Beyond T2 with three-electron density matrices: performic acid (HOOCHO) with C–O2 at 1.9 Å, (8e, 7o)

The model geometry is planar Cs, with these bond lengths in Å: O1–O2 1.40; C–O2 1.32; C–O3 1.20; O1–H1 0.99; C–H2 1.10. Angles: O1–O2–C 113°, O3–C–O2 125°, H2–C–O2 108°, H1–O1–O2 103°. Dihedrals: O1–O2–C–O3 0°, H1–O1–O2–C 0°. From there C–O2 is set to 1.9 Å, the pieces moving rigidly. H is the Coulomb Hamiltonian of 8 electrons in the 7 natural orbitals of a ¹A′ CASSCF/cc-pVDZ solution, with 12 inner orbitals (11 a′, 1 a″) kept full. This finite model is defined by its integrals in double precision, and its lower bounds say nothing about the continuum.

Orbitals (Cs labels; main atomic weights):
1 (a″): O2 2pπ
2 (a′): σ(C–H2); H2 1s 40%, C 2p 29%
3 (a″): π(C–O3); O3 2p 65%, C 2p 34%
4 (a′): σ(C–O2); O2 2p 63%, C 2p 23%
5 (a′): σ*(C–O2); C 2p 35%, O2 2p 32%, C 2s 17%
6 (a″): π*(C–O3); C 2p 62%, O3 2p 34%
7 (a′): σ*(C–H2); H2 1s 52%, C 2p 29%

The determinant Φ with occupations |2222000⟩ lies at −263.4199 hartree. E is H's lowest singlet eigenvalue, in millihartree (mEh) from there, and −E will be called the correlation energy. How much of the gap that the two-electron conditions leave do the four three-electron conditions close, and which of them matter?

Energy bounds are rounded outwards (lower ones down, upper ones up). The gaps and percentages that follow come from the printed numbers, except the last sentence's shares, which are rounded to add up to 100%.

⟨H⟩ is linear in the one- and two-electron density matrices (the moments), so its minimum under conditions that every state obeys is a lower bound, here certified in interval arithmetic. The minimizing moments are called the optimum. With annihilators a, occupations n = a†a and their total N, ⟨B†B⟩ ≥ 0 for any linear combination B of monomials aa (D), a†a† (Q) or a†a (G). For aaa (T1) or a†aa (T2), the three-electron terms cancel in ⟨B†B + BB†⟩ ≥ 0. The moments are spin-invariant, and obey the sum rules ⟨X(N − 8)⟩ = ⟨XS_z⟩ = 0 for X = 1 or a†a.

Full CI (254 ¹A′ functions) gives a state Ψ with the leading weights |2222000⟩ 0.893, |2220200⟩ 0.050, |2202020⟩ 0.032, |1221110⟩ 0.0071, |2022002⟩ 0.0053, |2200220⟩ 0.0019. Ψ proves E ≤ −112.1412 and is numerically exact, so a lower bound's gap to that is its own slack. With two-electron moments alone:
conditions | E ≥ | gap | gap over −E | seconds
DQG | −119.76 | 7.6188 | 6.8% | 0.3
DQG+T1 | −114.34 | 2.1988 | 2.0% | 0.6
DQG+T1+T2 | −112.3167 | 0.1755 | 0.16% | 3.2

T1 and T2 each ask only that a sum of two squares be positive. With three-electron moments as further unknowns, each square can be held positive alone: ⟨B†B⟩ ≥ 0 for B of type aaa (D3) and a†a†a† (Q3), which add up to T1, and a†aa (E3) and a†a†a (F3), which add up to T2. The sum rules, now also with X = a†a†aa, tie the 56 electron triples to the 28 pairs. The unknowns grow from 353 to 3,871, and the new conditions are matrices of these sizes, by spatial symmetry.
operators | a′ | a″
D3, Q3, spin 1/2 | 56 | 56
D3, Q3, spin 3/2 | 16 | 19
E3, F3, spin 1/2 | 172 | 171
E3, F3, spin 3/2 | 72 | 75

Each line below adds some of them to DQG+T1+T2. An eigenvalue is the least value of a condition's mean square over B with coefficients of norm 1, and the last column has those below −10⁻⁵ of the conditions left out, at the optimum found. That optimum is uncertified. Its three-electron moments do not enter ⟨H⟩ and need not be unique, so one violated inequality can sometimes be mended at no cost, even where the whole condition cannot.
added | E ≥ | gap over −E | share of the DQG+T1+T2 gap closed | seconds | eigenvalues
D3 and Q3 | −112.3140 | 0.15% | 1.5% | 57 | E3 −0.0017, F3 −0.0017
E3 | −112.2274 | 0.077% | 51% | 66 | Q3 −0.00048, F3 −0.00065
F3 | −112.1767 | 0.032% | 80% | 59 | D3 −0.00021, E3 −0.00036
E3 and F3 | −112.1500 | 0.0078% | 95% | 71 | –
all four | −112.1493 | 0.0072% | 95% | 65 | –

With D3 and Q3, the optimum violates F3, for example on orbitals 2 [σ(C–H2)], 3 [π(C–O3)], 4 [σ(C–O2)], 5 [σ*(C–O2)] and 6 [π*(C–O3)]. Take B₁ = a†₅↑a†₆↑a₃↓, B₂ = a†₃↑a†₅↑a₆↓ and B₃ = a†₂↑a†₄↑a₅↓.
rounded mean of | Ψ | optimum
B₁†B₁ = n₃↓(1−n₅↑)(1−n₆↑) = n₃↓ − n₃↓n₅↑ − n₃↓n₆↑ + n₃↓n₅↑n₆↑ | 0.90178 | 0.90161
B₂†B₂ = (1−n₃↑)(1−n₅↑)n₆↓ | 0.03282 | 0.03291
B₃†B₃ = (1−n₂↑)(1−n₄↑)n₅↓ | 0.00050 | 0.00037
B₁†B₂ = (1−n₅↑)a†₃↑a†₃↓a₆↓a₆↑ | −0.17112 | −0.17102
B₁†B₃ = a†₃↓a₆↑a₅↑a†₂↑a†₄↑a₅↓ = a†₂↑a†₃↓a†₄↑a₆↑a₅↓a₅↑ | −0.00219 | −0.00222
B₂†B₃ = a†₆↓a₅↑a₃↑a†₂↑a†₄↑a₅↓ = a†₂↑a†₄↑a†₆↓a₅↓a₅↑a₃↑ | 0.00045 | −0.00021
For B = B₁ + 5B₂ + 5B₃, the last column gives ⟨B†B⟩ = 0.90161 + 25×0.03291 + 25×0.00037 − 10×0.17102 − 10×0.00222 − 50×0.00021 = −0.00929, against 0.02418 in Ψ. T2 lets this pass, because the optimum's ⟨BB†⟩ is about 24, which makes up for it. Imposing this 3×3 block alone gains next to nothing.

With E3, the optimum violates F3, for example on orbitals 1 [O2 2pπ], 2 [σ(C–H2)], 3 [π(C–O3)], 4 [σ(C–O2)] and 6 [π*(C–O3)]. Take B₁ = a†₆↑a†₆↓a₁↓, B₂ = a†₃↑a†₃↓a₁↓ and B₃ = a†₁↑a†₂↑a₄↑.
rounded mean of | Ψ | optimum
B₁†B₁ = n₁↓(1−n₆↑)(1−n₆↓) = n₁↓ − n₁↓n₆↑ − n₁↓n₆↓ + n₁↓n₆↑n₆↓ | 0.95251 | 0.95231
B₂†B₂ = n₁↓(1−n₃↑)(1−n₃↓) | 0.03456 | 0.03457
B₃†B₃ = (1−n₁↑)(1−n₂↑)n₄↑ | 0.00007 | 0.00007
B₁†B₂ = n₁↓a†₃↑a†₃↓a₆↓a₆↑ | −0.18127 | −0.18126
B₁†B₃ = a†₁↓a₆↓a₆↑a†₁↑a†₂↑a₄↑ = −a†₁↑a†₁↓a†₂↑a₆↓a₆↑a₄↑ | 0.00006 | 0.00002
B₂†B₃ = a†₁↓a₃↓a₃↑a†₁↑a†₂↑a₄↑ = −a†₁↑a†₁↓a†₂↑a₄↑a₃↓a₃↑ | −0.00001 | 0.00025
For B = B₁ + 5B₂ − 5B₃, the last column gives ⟨B†B⟩ = 0.95231 + 25×0.03457 + 25×0.00007 − 10×0.18126 − 10×0.00002 − 50×0.00025 = −0.00699, against 0.00546 in Ψ. T2 lets this pass, because the optimum's ⟨BB†⟩ is about 1.6, which makes up for it. Imposing this 3×3 block alone gains next to nothing.

The optima can be compared with Ψ. In this selection, n with no arrow counts both spins, and S is an orbital's spin.
rounded mean of | Ψ | all four | DQG+T1+T2 | DQG
n₁ | 1.990 | 1.990 | 1.989 | 1.984
n₂ | 1.980 | 1.980 | 1.980 | 1.976
n₃ | 1.928 | 1.928 | 1.928 | 1.923
n₄ | 1.881 | 1.881 | 1.880 | 1.876
n₅ | 0.122 | 0.122 | 0.122 | 0.130
n₆ | 0.083 | 0.083 | 0.083 | 0.090
n₇ | 0.017 | 0.017 | 0.017 | 0.022
a†₅↑a†₅↓a₄↓a₄↑ | −0.221 | −0.221 | −0.221 | −0.225
a†₆↑a†₆↓a₃↓a₃↑ | −0.181 | −0.181 | −0.181 | −0.185
a†₇↑a†₇↓a₂↓a₂↑ | −0.076 | −0.076 | −0.077 | −0.086
S₁·S₆ | −0.006 | −0.006 | −0.006 | −0.008
S₄·S₅ | −0.006 | −0.006 | −0.006 | −0.006

So −112.1493 ≤ E ≤ −112.1412. The three-electron conditions divide the gap by about 0.1755/0.0081 = 22, for 20 times the run time. What is left is the sum of the certificate's squares in Ψ. In the one found, before rounding, F3 holds 51%, E3 holds 44% and Q3 holds 5%.